Model of an ion on its carrier and first blue sideband with a Kerr term: seventh level of a sector

A doublet (σz = ±1, σ₊ = σ₋† = |↑⟩⟨↓|) couples to an untruncated oscillator a. In units of a's quantum,
H = a†a + 0.25σz + 0.25a†²a² + 1.5(σ₊ + σ₋) + (a†σ₊ + aσ₋).
Enclose the seventh-lowest eigenvalue E among the states that H connects to |0,↑⟩ (no quanta).

Bounds are rounded outwards (lower ones down, upper ones up). Gaps come from the printed numbers.

aσ₋ annihilates |0,↑⟩, and σ₋ and a†σ₊ alternately generate |0,↑⟩, |0,↓⟩, |1,↑⟩, |1,↓⟩, |2,↑⟩, …. In this chain d(n) = ⟨n|H|n⟩ and β(n) = ⟨n−1|H|n⟩², counting sites from 0.
|j,↑⟩: d(2j) = 0.25j² + 0.75j + 0.25, β(2j) = j.
|j,↓⟩: d(2j+1) = 0.25j² + 0.75j − 0.25, β(2j+1) = 2.25.
Thus d = 0.25, −0.25, 1.25, 0.75, 2.75, 2.25, 4.75, 4.25, … and β = 0, 2.25, 1, 2.25, 2, 2.25, 3, 2.25, ….

For any weight q > 0, a link can lower the energy by at most qψ(n)² + (β/q)ψ(n−1)², by a completed square. So H ≥ diag R, with R(n) = d(n) − q(n) − β(n+1)/q(n+1) and q(0) = 0. For the tail, q(2j) = 0.8j and q(2j+1) = 1.25 give
R(2j) = 0.25j² + 0.75j + 0.25 − 0.8j − 1.8 = 0.25j² − 0.05j − 1.55,
R(2j+1) = 0.25j² + 0.75j − 0.25 − 1.25 − 1.25 = 0.25j² + 0.75j − 2.75.
Beyond site 12, R(n) ≥ R(14) = 10.35 ≥ x = 4.145, so there the pivots of H − x, eliminated inwards by p(n) = d(n) − x − β(n+1)/p(n+1), are at least q(n). From q(13) = 1.25, rounding down:
p(12): 9.605 − 2.25/1.25 → 7.805
p(11): 5.605 − 6/7.805 → 4.836
p(10): 6.105 − 2.25/4.836 → 5.639
p(9): 2.605 − 5/5.639 → 1.718
p(8): 3.105 − 2.25/1.718 → 1.795
p(7): 0.105 − 4/1.795 → −2.124
p(6): 0.605 + 2.25/2.124 → 1.664
p(5): −1.895 − 3/1.664 → −3.698
p(4): −1.395 + 2.25/3.698 → −0.787
p(3): −3.395 + 2/0.787 → −0.854
p(2): −2.895 + 2.25/0.854 → −0.261
p(1): −4.395 + 1/0.261 → −0.564
p(0): −3.895 + 2.25/0.564 → 0.094
With six negative pivots, Sylvester's law of inertia allows at most six levels below x, so E ≥ 4.145.

Cutting the chain after site 12 can only raise each level (Ritz). At x = 4.147, rounding up:
p(12): 9.603 → 9.603
p(11): 5.603 − 6/9.603 → 4.979
p(10): 6.103 − 2.25/4.979 → 5.652
p(9): 2.603 − 5/5.652 → 1.719
p(8): 3.103 − 2.25/1.719 → 1.795
p(7): 0.103 − 4/1.795 → −2.125
p(6): 0.603 + 2.25/2.125 → 1.662
p(5): −1.897 − 3/1.662 → −3.702
p(4): −1.397 + 2.25/3.702 → −0.789
p(3): −3.397 + 2/0.789 → −0.862
p(2): −2.897 + 2.25/0.862 → −0.286
p(1): −4.397 + 1/0.286 → −0.9
p(0): −3.897 + 2.25/0.9 → −1.397
Seven are negative, so E < 4.147.

Likewise, with more digits and enough sites to converge, for levels 1 to 8:
level | uncoupled | lower | upper
1 | −0.25 | −1.8316 | −1.8315
2 | 0.25 | −0.8237 | −0.8236
3 | 0.75 | 0.5526 | 0.5527
4 | 1.25 | 1.3609 | 1.3610
5 | 2.25 | 2.3330 | 2.3331
6 | 2.75 | 2.8272 | 2.8273
7 | 4.25 | 4.1455 | 4.1456
8 | 4.75 | 5.0867 | 5.0868
Levels 5 and 6 stay at least 0.494 apart.

Levels 6 to 8 have the mean spacing D ≈ 1.13. Each row is a separate certificate, whose pivots keep more digits than the worked ones.
last site kept | lower (pivots) | upper (chain cut there) | gap/D | time
6 | 1.75 (tail) | 5.85 | 3.6 | 3 ms
7 | 2.25 (tail) | 4.41 | 1.9 | 3 ms
9 | 4.125 | 4.169 | 0.039 | 4 ms
10 | 4.131 | 4.149 | 0.016 | 3 ms
12 | 4.145434 | 4.145521 | 7.7e-5 | 3 ms
14 | 4.145510366 | 4.145510464 | 8.7e-8 | 3 ms
(tail): set by the least R further out.

The uncertified eigenvector's largest weights are 48.6% on |2,↑⟩, 15.0% on |1,↓⟩ and 8.7% on |3,↑⟩, with ⟨a†a⟩ ≈ 2.13 and ⟨σz⟩ ≈ 0.363.